Diffusion coefficient of an exclusion process with neighbour-dependent hopping

Each site of an infinite chain is empty (0) or holds a particle (1). Strings of adjacent sites change at these rates:
0100 ⇌ 0010: 4 both ways
0101 ⇌ 0011: 10 both ways
1100 ⇌ 1010: 10 both ways
1101 ⇌ 1011: 1 both ways
In equilibrium the sites are independent, and 0, 1 have probabilities 2/3, 1/3. Particles are conserved, so there is no gap: if nothing else is conserved, hydrodynamics predicts that a wave of small wave number k relaxes at the rate Dk². Bound the Green–Kubo coefficient D.

Bounds are rounded outwards (lower ones down, upper ones up). Percentages come from the printed bounds, and the one after “at least” is rounded down.

The density is 1/3, and the particle number's variance per site is χ = 2/9. By the Varadhan–Spohn formula, Dχ is the infimum of ΣPc(d + δG)². The sum is over the forward moves, of probability P, rate c and particle displacement d, and δG is the change in any weighted count G of local patterns. G = 0 gives Dχ ≤ (8/81)(4) + (4/81)(10) + (4/81)(10) + (2/81) = 38/27, so D ≤ 19/3.

Upper bounds. Let N count a pattern, with * for any site. Scaling one count optimally removes b²/A, where b = ΣPc·d·δG and A = ΣPc·δG². For G = N(1*11) − N(11*1), the flux Pc splits by (d, δG) as (1, −1): 3200/6561, (1, 0): 562/729, (1, 1): 304/2187, (1, 2): 64/6561. The distinct gains from a pattern of up to 4 sites that contains no 0, alone or less its mirror image:
G | b | A | D ≤
N(1*11) | −40/243 | 256/729 | 5.987
N(1*11) − N(11*1) | −80/243 | 1456/2187 | 5.601

Lower bounds. Take other reversible rates a, of either sign, on the same moves, such that forward minus backward rates in a window equal h(window less its last site) − h(window less its first). Then ΣPa·δG = 0 for every G, and Cauchy–Schwarz gives Dχ ≥ (ΣPad)²/Σ(Pa²/c).
With each rule padded to 4 sites, take a = 7 for 0100→0010, 5 for 0101→0011, 5 for 1100→1010, 3 for 1101→1011. Then h = 7[*1*] − 2[*11] + 2[1*1] − 2[11*], where brackets test a pattern. So Dχ ≥ (34/27)²/(136/81), and D ≥ 17/4.
With each rule padded to 6 sites, take a = 9 for 001000→000100, 13 for 001001→000101, 13 for 101000→100100, 17 for 101001→100101, 12 for 001010→000110, 8 for 001011→000111, 16 for 101010→100110, 12 for 101011→100111, 12 for 011000→010100, 16 for 011001→010101, 8 for 111000→110100, 12 for 111001→110101, 7 for 011010→010110, 3 for 011011→010111, 3 for 111010→110110, −1 for 111011→110111. Then h = 9[**1**] + 4[**1*1] + 3[**11*] − 8[**111] − 4[*1**1] + [*1*1*] + 8[*1*11] + 3[*11**] − 8[*111*] − 4[1**1*] + 4[1*1**] + 8[11*1*] − 8[111**]. So Dχ ≥ (22/9)²/(4132/729), and D ≥ 4.743.

Optimizing over all patterns, or all such rates, within a window:
sites | independent choices of a | D ≥ | D ≤ | seconds
2 | – | – | 6.334 | 0.01
3 | – | – | 6.334 | <0.01
4 | 2 | 4.250 | 5.601 | <0.01
5 | – | – | 5.591 | 0.01
6 | 4 | 4.746 | 5.561 | 0.05
7 | – | – | 5.557 | 0.2
8 | 10 | 5.472 | 5.554 | 0.9
10 | 32 | 5.526 | – | 2

So 5.526 ≤ D ≤ 5.554, a width of 0.50% of the upper bound. The uncorrelated estimate G = 0 is too high by at least 14%. With the same rates at other densities (a on 8 sites, G on 7):
density | bound from G = 0 | D ≥ | D ≤
1/19 | 4.591 | 4.545 | 4.548
1/7 | 5.409 | 5.141 | 5.159
3/5 | 5.800 | 4.835 | 4.927
9/11 | 3.777 | 3.421 | 3.442